Barta's bound for the Heisenberg model on a 14-site fragment of the body-centred cubic lattice

For 14 spins 1/2, H = Σ Sᵢ·Sⱼ over 21 bonds: 1–2, 1–3, 2–4, 2–5, 2–6, 3–5, 3–6, 3–7, 4–8, 4–9, 5–9, 6–9, 8–10, 8–11, 8–12, 9–11, 9–12, 10–13, 11–13, 12–13, 13–14. Bound the lowest energy E with total Sᶻ = 2, and the step from E to the lowest energy with Sᶻ = 3.

Bounds are rounded outwards (lower ones down, upper ones up) unless marked “about”. Errors and the step's range come from the printed bounds.

Rotating the sublattice {2,3,8,9,13} by π about z (Marshall) makes every exchange element −1/2, so E ≥ min Hψ/ψ for any ψ > 0 on the 2002 configurations with 5 spins down. By Lieb–Mattis the ground state has spin (9 − 5)/2 = 2, so E is its energy. If a counts antiparallel bonds, ψ = 1 has Hψ/ψ = 5.25 − a. As a is at most 21 and averages 21×2×5×9/(14×13) = 135/13, −15.75 ≤ E ≤ −5.134.

Take ψ = tᵃ with t = 1.28. Exchanging an antiparallel bond's spins adds −½t^(the change in a) to the diagonal energy. The worst configuration at each a:
a | configurations | down spins of the worst | Hψ/ψ
21 | 1 | {2,3,8,9,13} | −5.25 − ½(2t⁻³ + 4t⁻⁴ + 10t⁻⁵ + 5t⁻⁶) ≥ −8.496
18 | 2 | {2,7,8,9,13} | −3.75 − ½(t³ + t⁻² + 3t⁻³ + 4t⁻⁴ + 6t⁻⁵ + 3t⁻⁶) ≥ −7.779
17 | 4 | {1,3,8,9,13} | −3.25 − ½(t⁴ + 3t⁻¹ + 2t⁻³ + 5t⁻⁴ + 4t⁻⁵ + 2t⁻⁶) ≥ −7.982
16 | 24 | {3,5,8,9,13} | −2.75 − ½(t⁵ + 1 + 2t⁻¹ + 2t⁻² + 2t⁻³ + 4t⁻⁴ + 4t⁻⁵) ≥ −8.164
15 | 25 | {2,3,4,8,13} | −2.25 − ½(t⁶ + 4t⁻¹ + 2t⁻² + 6t⁻³ + 2t⁻⁴) ≥ −8.425
14 | 62 | {3,4,5,8,13} | −1.75 − ½(2t² + 3t + 1 + 3t⁻¹ + t⁻² + 3t⁻³ + t⁻⁴) ≥ −8.187
13 | 146 | {3,4,5,9,13} | −1.25 − ½(2t³ + t + 4 + 2t⁻¹ + t⁻² + 3t⁻³) ≥ −7.789
12 | 246 | {2,3,5,11,13} | −0.75 − ½(t⁴ + t³ + t² + 2t + 1 + 4t⁻¹ + 2t⁻²) ≥ −7.913
11 | 411 | {3,5,9,11,13} | −0.25 − ½(2t⁵ + t² + 4 + 4t⁻¹) ≥ −8.068
10 | 436 | {3,4,5,8,10} | 0.25 − ½(t⁴ + 2t³ + 2t² + 3t + 1 + t⁻¹) ≥ −7.639
9 | 334 | {1,3,4,8,10} | 0.75 − ½(2t⁴ + 2t³ + t² + 3t + t⁻¹) ≥ −7.162
8 | 184 | {2,4,5,8,10} | 1.25 − ½(2t⁴ + 4t³ + 2t²) ≥ −7.268
7 | 87 | {1,2,4,8,10} | 1.75 − ½(t⁶ + 2t⁴ + 4t³) ≥ −7.328
6 | 26 | {2,4,5,6,9} | 2.25 − ½(t⁵ + 3t⁴ + 2t³) ≥ −5.592
5 | 8 | {1,3,5,7,14} | 2.75 − ½(t⁵ + t⁴ + t³ + t² + t) ≥ −2.818
4 | 6 | {1,2,3,5,6} | 3.25 − ½(t⁵ + 2t⁴ + t³) ≥ −2.201
So E ≥ −8.496. Raising t worsens the row a = 15, and lowering it a = 21. Numerically, those values of a hold 8.0% and 34% of the true state's weight.

For comparison, H is the sum of the stars of 4 and 5 bonds around {2,3,8,9,13}, with the minima −(4 + 2)/4 and −(5 + 2)/4, so E ≥ −4×1.5 − 1.75 = −7.75.

The eigenvector certifies −7.49819 ≤ E ≤ −7.49818. Barta's and Rayleigh's bounds, each optimized, with parameters counted after symmetry and errors relative to that upper end:
  tᵃ (1 parameter): −8.443 (13%) and −6.941 (7.4%)
  a factor per bond and site (14 parameters): −7.818 (4.3%) and −7.238 (3.5%)
  + pairs at distance 2 (25 parameters, 0.2 s): −7.759 (3.5%) and −7.416 (1.1%)
  + all pairs (36 parameters, 0.2 s): −7.655 (2.1%) and −7.462 (0.48%)
Rayleigh's best t is about 1.476, and at its unrounded value Barta's bound is about −14.6.

With 4 spins down, such functions give [−6.129, −5.889]. So by them alone the step lies between −6.129 + 7.462 = 1.333 and −5.889 + 7.655 = 1.766. That sector's eigenvector certifies [−5.90397, −5.90396], and the two eigenvectors narrow the difference to [1.59421, 1.59423].